What does it cost to align the spins of U⁸³⁺?

U⁸³⁺ (fluorine-like uranium) has 9 electrons and a fixed nucleus, with H = Σᵢ(−½∇ᵢ² − 92/rᵢ) + W (continuum, nonrelativistic, atomic units), where W sums 1/rᵢⱼ over 36 pairs. Bound the lowest energy E(S) at total spin S = 1/2, 3/2, 5/2, 7/2 and 9/2, and compare it with the ground state's, E₀.

Bounds, including those on the percentage cost of full polarization, are rounded outwards (lower ones down, upper ones up). Gaps and percentages come from the printed numbers.

The Hartree–Fock determinant 1s² 2s² 2p⁵ ²P° gives E₀ ≤ −15224. A multiplet of spin S or more has a component with 9/2 + S electrons up and 9/2 − S down, which fill levels separately. Without W, shell n holds n² of each at −4232/n²:

S | up, by shell | down, by shell | Σ 1/(2n²) | E(S) ≥
1/2 | 1 + 4 | 1 + 3 | 15/8 | −15870
3/2 | 1 + 4 + 1 | 1 + 2 | 65/36 | −15283
5/2 | 1 + 4 + 2 | 1 + 1 | 125/72 | −14695
7/2 | 1 + 4 + 3 | 1 | 5/3 | −14107
9/2 | 1 + 4 + 4 | 0 | 11/9 | −10345

This already excludes S ≥ 5/2 for the ground state. Smearing the 9 electrons to Gaussians of width s lowers their repulsion, and their difference from a screening charge (charges q shaped like exp(−r²/a²)) has a positive Coulomb energy. Dropping that square gives Onsager's inequality W ≥ Σᵢu(rᵢ) − D, with u(r) = maxₛ[Σq erf(r/√(a² + s²))/r − 1/(√(2π)s)] and D = ΣΣqq′/√(π(a² + a′²)). That leaves independent electrons, whose lowest levels we add up. In −½∇² − 92/r + u with no condition on the spin, (q, a) = (1.56, 0.016), (3.35, 0.04), (4.08, 0.072) gives D ≤ 686.35 and, per electron, the lower bounds 1s² −4045.59, 2s² −946.73, 2p⁵ −933.88, so E₀ ≥ −14654.04 − 686.35 ≥ −15341.

Refitting the screening for each S, and taking a determinant of that spin, brackets each excitation energy:

S | determinant | E(S) ≤ | E(S) ≥ | E(S) − E₀
1/2 | 1s² 2s² 2p⁵ | −15224 | −15341 | 0 to 117
3/2 | 1s² 2s² 2p⁴ 3s | −14707 | −14813 | 411 to 634
5/2 | 1s² 2s² 2p³ 3s 3p | −14180 | −14276 | 948 to 1161
7/2 | 1s² 2s 2p³ 3s 3p² | −13640 | −13724 | 1500 to 1701
9/2 | 1s 2s 2p³ 3s 3p³ | −9990 | −10042 | 5182 to 5351

Here are the certificates for four of these rows. For S = 1/2, (q, a) = (1.56, 0.016), (3.35, 0.04), (4.08, 0.072) and D ≤ 686.35 (the unrounded sum of self-energies near 60.7, 112, 92.2 and cross terms near 137, 97.4, 187). For S = 3/2, (q, a) = (1.67, 0.016), (4.78, 0.048), (2.49, 0.11) and D ≤ 614.07 (the unrounded sum of self-energies near 69.5, 190, 22.5 and cross terms near 178, 42.2, 112). For S = 7/2, (q, a) = (1.75, 0.017), (3.39, 0.047), (3.77, 0.13) and D ≤ 508.08 (the unrounded sum of self-energies near 71.9, 97.5, 43.6 and cross terms near 134, 56.8, 104). For S = 9/2, (q, a) = (1.25, 0.023), (3.28, 0.053), (4.43, 0.14) and D ≤ 397.65 (the unrounded sum of self-energies near 27.1, 81.0, 55.9 and cross terms near 80.1, 44.0, 110). Lower bounds on the filled levels:

subshell | S = 1/2 | S = 3/2 | S = 7/2 | S = 9/2
1s | 1↑ 1↓ −4045.59 | 1↑ 1↓ −4057.87 | 1↑ 1↓ −4077.83 | 1↑ −4111.74
2s | 1↑ 1↓ −946.73 | 1↑ 1↓ −953.08 | 1↑ −963.52 | 1↑ −973.46
2p | 3↑ 2↓ −933.88 | 3↑ 1↓ −941.42 | 3↑ −953.68 | 3↑ −966.30
3s | empty | 1↑ −411.01 | 1↑ −414.43 | 1↑ −417.25
3p | empty | empty | 2↑ −410.63 | 3↑ −414.04

So E(1/2) ≥ −14654.04 − 686.35 ≥ −15341, E(3/2) ≥ −14198.59 − 614.07 ≥ −14813, E(7/2) ≥ −13215.91 − 508.08 ≥ −13724 and E(9/2) ≥ −9643.47 − 397.65 ≥ −10042. As −14813 > −15224, every ground state of U⁸³⁺ has S = 1/2. Between neighbouring rows the bounds prove E(1/2) < E(3/2), E(3/2) < E(5/2), E(5/2) < E(7/2) and E(7/2) < E(9/2).

Each gap, split by evaluating the steps in the determinant, against its exchange energy X (uncertified):

S | gap | smearing loss | dropped square | the rest | X | gap/X
1/2 | 117 | 56 | 59 | 2 | 141 | 0.83
3/2 | 106 | 51 | 54 | 1 | 132 | 0.80
5/2 | 96 | 46 | 48 | 2 | 127 | 0.76
7/2 | 84 | 40 | 43 | 1 | 125 | 0.67
9/2 | 52 | 20 | 30 | 2 | 105 | 0.50

From S = 1/2 to 9/2 the antiparallel pairs, which no Fermi hole keeps apart, go from 20 to 0, and the smearing loss from 40% to 19% of X. Full polarization costs between 34.0% and 34.9% of the total binding energy.